Rydberg blockade on a king's graph with vacancies (18 atoms), at detuning Δ = 3

18 atoms sit on a square grid of spacing 1 (dots are empty):
  1  2  .  3  .
  4  5  6  7  8
  9 10 11 12 13
 14 15 16 17 18
A radius of 1.6 blockades 47 pairs. No such pair may be doubly excited. In units of half the Rabi frequency, H = −Σ σˣᵢ − Δk on the allowed configurations, where k counts excited atoms and Δ = 3. Bound the lowest energy E₀.

Bounds, including those on Hψ/ψ, ⟨k⟩ and the cliques' levels, are rounded outwards (lower ones down, upper ones up). Widths come from the printed bounds.

Keeping the blockade only inside the cliques {1,2,4,5}, {3,6}, {7,8,12,13}, {9,10,14,15}, {11,16,17}, {18} enlarges the space, which can only lower the energy. Each clique is then a superatom whose drive grows as √size, with lowest level −(3 + √(9 + 4×4))/2 = −4, −(3 + √(9 + 4×3))/2 > −3.792, −(3 + √(9 + 4×2))/2 > −3.562 and −(3 + √(9 + 4×1))/2 > −3.303, so E₀ ≥ −3×4 − 3.792 − 3.562 − 3.303 = −22.657.

Off-diagonal elements are ≤ 0, so E₀ ≥ min Hψ/ψ for any ψ > 0 (Barta). The N(k) configurations with k excitations leave at most F(k) atoms free to be excited. Take ψ = 1.26ᵏ. Then Hψ/ψ (last column) is lowest for an excited set that leaves the most free:
k | N | such a set | its free atoms | F | −k/1.26 − 3k − 1.26F ≥
0 | 1 | {} | {1…18} | 18 | −22.68
1 | 18 | {1} | {3,6…18} | 14 | −21.44
2 | 106 | {8,18} | {1,2,4,5,6,9,10,11,14,15,16} | 11 | −21.45
3 | 250 | {14,16,18} | {1…8} | 8 | −21.47
4 | 231 | {8,14,16,18} | {1,2,4,5,6} | 5 | −21.48
5 | 62 | {1,6,8,16,18} | {9,14} | 2 | −21.49
6 | 3 | {1,6,8,9,16,18} | {} | 0 | −22.77
So this ψ gives E₀ ≥ −22.77. From above, ψ = 8.4ᵏ weights the rows by N×70.56ᵏ, mostly k = 4 (1.18%), k = 5 (22.38%) and k = 6 (76.42%). The unrounded weights give ⟨k⟩ ≥ 5.751, so E₀ ≤ −(3 + 2/8.4)⟨k⟩ ≤ −18.62.

Now let ψ be any function of k. Barta gives E₀ ≥ −21.83 if every ratio r(k) = ψ(k+1)/ψ(k) has F(k)r(k) ≤ 21.83 − 3k − k/r(k−1). Rounding each down:
  r(0) = 21.83/18 → 1.212
  r(1) = (21.83 − 3 − 1/1.212)/14 → 1.286
  r(2) = (21.83 − 6 − 2/1.286)/11 → 1.297
  r(3) = (21.83 − 9 − 3/1.297)/8 → 1.314
  r(4) = (21.83 − 12 − 4/1.314)/5 → 1.357
  r(5) = (21.83 − 15 − 5/1.357)/2 → 1.572
and finally 21.83 − 18 − 6/1.572 ≈ 0.013 ≥ 0. This is a tridiagonal eigenproblem with squared off-diagonals (k+1)F(k) = 18, 28, 33, 32, 25, 12. Rayleigh's upper bound replaces F(k) by its mean (k+1)N(k+1)/N(k), giving 18, 2²×106/18 ≈ 23.6, 3²×250/106 ≈ 21.2, 4²×231/250 ≈ 14.8, 5²×62/231 ≈ 6.71, 6²×3/62 ≈ 1.74.

Barta's and Rayleigh's bounds, each optimized separately, with parameters counted after symmetry and widths relative to the 2.2121 that driving provably gains below −18:
  ψ(k), from the two tridiagonal eigenvalues (6 parameters): [−21.8247, −18.7392], 139%
  a factor per excited atom (18 parameters, 0.1 s): [−20.9880, −20.1895], 36%
  × a function of k (23 parameters, 0.1 s): [−20.5295, −20.1902], 15%
  × a factor per free atom (38 parameters, 0.5 s): [−20.2508, −20.2105], 1.8%
  × pair factors at distance 2 in the blockade graph (84 parameters, 0.9 s): [−20.2379, −20.2108], 1.2%
  eigenvector (all 671 configurations): [−20.2122, −20.2121]

Eigenvectors also give E₀ ≥ −18.8757 at Δ = 2.75 and −21.569 at 3.25. By concavity in Δ, the ground state's ⟨k⟩ lies between 4(20.2121 − 18.8757) = 5.3456 and 4(21.569 − 20.2121) = 5.4276. So a measurement finds one of the 3 maximum independent sets with probability ≥ ⟨k⟩ − 5 ≥ 0.3456 (numerically 0.53).